Bounding H² instead of H: the XY model on a triangle

Each site has a spin ½ with Pauli matrices X, Y, Z, and a string is a product of these. Enclose the lowest eigenvalue E₀ of
  (a) H = 3X₁X₂ + 3X₁X₃ + 3X₂X₃ − 3Y₁Y₂ − Y₁Y₃ − Y₂Y₃
  (b) H = X₁X₂ + X₁X₃ + X₂X₃ + 3Y₁Y₂ + 3Y₁Y₃ + 3Y₂Y₃
  (c) H = 2X₁X₂ + 2X₁X₃ + 2X₂X₃ + Y₁Y₂ + Y₁Y₃ + Y₂Y₃

Bounds are rounded outwards (lower ones down, upper ones up). Percentages come from the rounded numbers as printed.

(a) A sum Σ aP of mutually anticommuting strings squares to Σ a², so it is at least −√(Σ a²). Splitting the terms into such groups,
  3X₁X₂ − Y₁Y₃ ≥ −√(9 + 1) = −√10
  −3Y₁Y₂ + 3X₂X₃ ≥ −√(9 + 9) = −3√2
  3X₁X₃ − Y₂Y₃ ≥ −√(9 + 1) = −√10
and E₀ ≥ −3√2 − 2√10 ≥ −10.5672.

In H², only commuting pairs leave cross terms:
  2(3X₁X₂)(3X₁X₃) = 18X₂X₃
  2(3X₁X₂)(3X₂X₃) = 18X₁X₃
  2(3X₁X₂)(−3Y₁Y₂) = 18Z₁Z₂
  2(3X₁X₃)(3X₂X₃) = 18X₁X₂
  2(3X₁X₃)(−Y₁Y₃) = 6Z₁Z₃
  2(3X₂X₃)(−Y₂Y₃) = 6Z₂Z₃
  2(−3Y₁Y₂)(−Y₁Y₃) = 6Y₂Y₃
  2(−3Y₁Y₂)(−Y₂Y₃) = 6Y₁Y₃
  2(−Y₁Y₃)(−Y₂Y₃) = 2Y₁Y₂
So H² = 38 + 18X₂X₃ + 18X₁X₃ + 18Z₁Z₂ + 18X₁X₂ + 6Z₁Z₃ + 6Z₂Z₃ + 6Y₂Y₃ + 6Y₁Y₃ + 2Y₁Y₂. Shifting H cancels X₂X₃, X₁X₃ and X₁X₂: (H − 3)² = 47 + 18Z₁Z₂ + 6Z₁Z₃ + 6Z₂Z₃ + 12Y₂Y₃ + 12Y₁Y₃ + 20Y₁Y₂.

Grouping again,
  18Z₁Z₂ + 12Y₁Y₃ ≤ √(324 + 144) = 6√13
  20Y₁Y₂ + 6Z₂Z₃ ≤ √(400 + 36) = 2√109
  6Z₁Z₃ + 12Y₂Y₃ ≤ √(36 + 144) = 6√5
Thus (H − 3)² ≤ 47 + 6√5 + 6√13 + 2√109 and E₀ ≥ −7.1455.

For an upper bound, take the state (unnormalized, with Z = 1 on ↑):
  5|↑↑↑⟩ − 2|↑↓↓⟩ − 2|↓↑↓⟩ − 3|↓↓↑⟩ on sites 1, 2 and 3, with ⟨X₁X₂⟩ = −11/21, ⟨X₁X₃⟩ = ⟨X₂X₃⟩ = −4/21, ⟨Y₁Y₂⟩ = 19/21, ⟨Y₁Y₃⟩ = ⟨Y₂Y₃⟩ = 16/21
This gives ⟨H⟩ = 3·(−11/21) + 3·(−4/21) + 3·(−4/21) − 3·(19/21) − 16/21 − 16/21 = −146/21 ≤ −6.9523.

Hence −7.1455 ≤ E₀ ≤ −6.9523, a gap of 2.8% of the trial energy's depth below the spectrum's mean (at 0). Numerically (uncertified) E₀ ≈ −6.9572, so the lower bound has 97% of the slack.

(b) Grouping the terms,
  X₁X₂ + 3Y₁Y₃ ≥ −√(1 + 9) = −√10
  3Y₁Y₂ + X₂X₃ ≥ −√(9 + 1) = −√10
  X₁X₃ + 3Y₂Y₃ ≥ −√(1 + 9) = −√10
and E₀ ≥ −3√10 ≥ −9.4869.

The cross terms are
  2(X₁X₂)(X₁X₃) = 2X₂X₃
  2(X₁X₂)(X₂X₃) = 2X₁X₃
  2(X₁X₂)(3Y₁Y₂) = −6Z₁Z₂
  2(X₁X₃)(X₂X₃) = 2X₁X₂
  2(X₁X₃)(3Y₁Y₃) = −6Z₁Z₃
  2(X₂X₃)(3Y₂Y₃) = −6Z₂Z₃
  2(3Y₁Y₂)(3Y₁Y₃) = 18Y₂Y₃
  2(3Y₁Y₂)(3Y₂Y₃) = 18Y₁Y₃
  2(3Y₁Y₃)(3Y₂Y₃) = 18Y₁Y₂
So H² = 30 + 2X₂X₃ + 2X₁X₃ − 6Z₁Z₂ + 2X₁X₂ − 6Z₁Z₃ − 6Z₂Z₃ + 18Y₂Y₃ + 18Y₁Y₃ + 18Y₁Y₂. Shifting H cancels Y₂Y₃, Y₁Y₃ and Y₁Y₂: (H − 3)² = 39 − 4X₂X₃ − 4X₁X₃ − 6Z₁Z₂ − 4X₁X₂ − 6Z₁Z₃ − 6Z₂Z₃.

Grouping again,
  −4X₁X₂ − 6Z₁Z₃ ≤ √(16 + 36) = 2√13
  −6Z₁Z₂ − 4X₂X₃ ≤ √(36 + 16) = 2√13
  −4X₁X₃ − 6Z₂Z₃ ≤ √(16 + 36) = 2√13
Thus (H − 3)² ≤ 39 + 6√13 and E₀ ≥ −4.7868.

For an upper bound, take the state:
  |↑↓↓⟩ − |↓↓↑⟩ on sites 1, 2 and 3, with ⟨X₁X₂⟩ = ⟨Y₁Y₂⟩ = ⟨X₂X₃⟩ = ⟨Y₂Y₃⟩ = 0, ⟨X₁X₃⟩ = ⟨Y₁Y₃⟩ = −1
This gives ⟨H⟩ = −1 + 3·(−1) = −4.

Hence −4.7868 ≤ E₀ ≤ −4, a gap of 20% of the trial energy's depth below the spectrum's mean (at 0). Numerically E₀ ≈ −4.0000, so the lower bound has all of the slack.

(c) Grouping the terms,
  2X₁X₂ + Y₁Y₃ ≥ −√(4 + 1) = −√5
  Y₁Y₂ + 2X₂X₃ ≥ −√(1 + 4) = −√5
  2X₁X₃ + Y₂Y₃ ≥ −√(4 + 1) = −√5
and E₀ ≥ −3√5 ≥ −6.7083.

The cross terms are
  2(2X₁X₂)(2X₁X₃) = 8X₂X₃
  2(2X₁X₂)(2X₂X₃) = 8X₁X₃
  2(2X₁X₂)(Y₁Y₂) = −4Z₁Z₂
  2(2X₁X₃)(2X₂X₃) = 8X₁X₂
  2(2X₁X₃)(Y₁Y₃) = −4Z₁Z₃
  2(2X₂X₃)(Y₂Y₃) = −4Z₂Z₃
  2(Y₁Y₂)(Y₁Y₃) = 2Y₂Y₃
  2(Y₁Y₂)(Y₂Y₃) = 2Y₁Y₃
  2(Y₁Y₃)(Y₂Y₃) = 2Y₁Y₂
So H² = 15 + 8X₂X₃ + 8X₁X₃ − 4Z₁Z₂ + 8X₁X₂ − 4Z₁Z₃ − 4Z₂Z₃ + 2Y₂Y₃ + 2Y₁Y₃ + 2Y₁Y₂. Shifting H cancels X₂X₃, X₁X₃ and X₁X₂: (H − 2)² = 19 − 4Z₁Z₂ − 4Z₁Z₃ − 4Z₂Z₃ − 2Y₂Y₃ − 2Y₁Y₃ − 2Y₁Y₂.

Grouping again,
  −4Z₁Z₂ − 2Y₁Y₃ ≤ √(16 + 4) = 2√5
  −2Y₁Y₂ − 4Z₂Z₃ ≤ √(4 + 16) = 2√5
  −4Z₁Z₃ − 2Y₂Y₃ ≤ √(16 + 4) = 2√5
Thus (H − 2)² ≤ 19 + 6√5 and E₀ ≥ −3.6936.

For an upper bound, take the state:
  |↑↓↓⟩ − |↓↓↑⟩ on sites 1, 2 and 3, with ⟨X₁X₂⟩ = ⟨Y₁Y₂⟩ = ⟨X₂X₃⟩ = ⟨Y₂Y₃⟩ = 0, ⟨X₁X₃⟩ = ⟨Y₁Y₃⟩ = −1
This gives ⟨H⟩ = 2·(−1) − 1 = −3.

Hence −3.6936 ≤ E₀ ≤ −3, a gap of 23% of the trial energy's depth below the spectrum's mean (at 0). Numerically E₀ ≈ −3.0000, so the lower bound has all of the slack.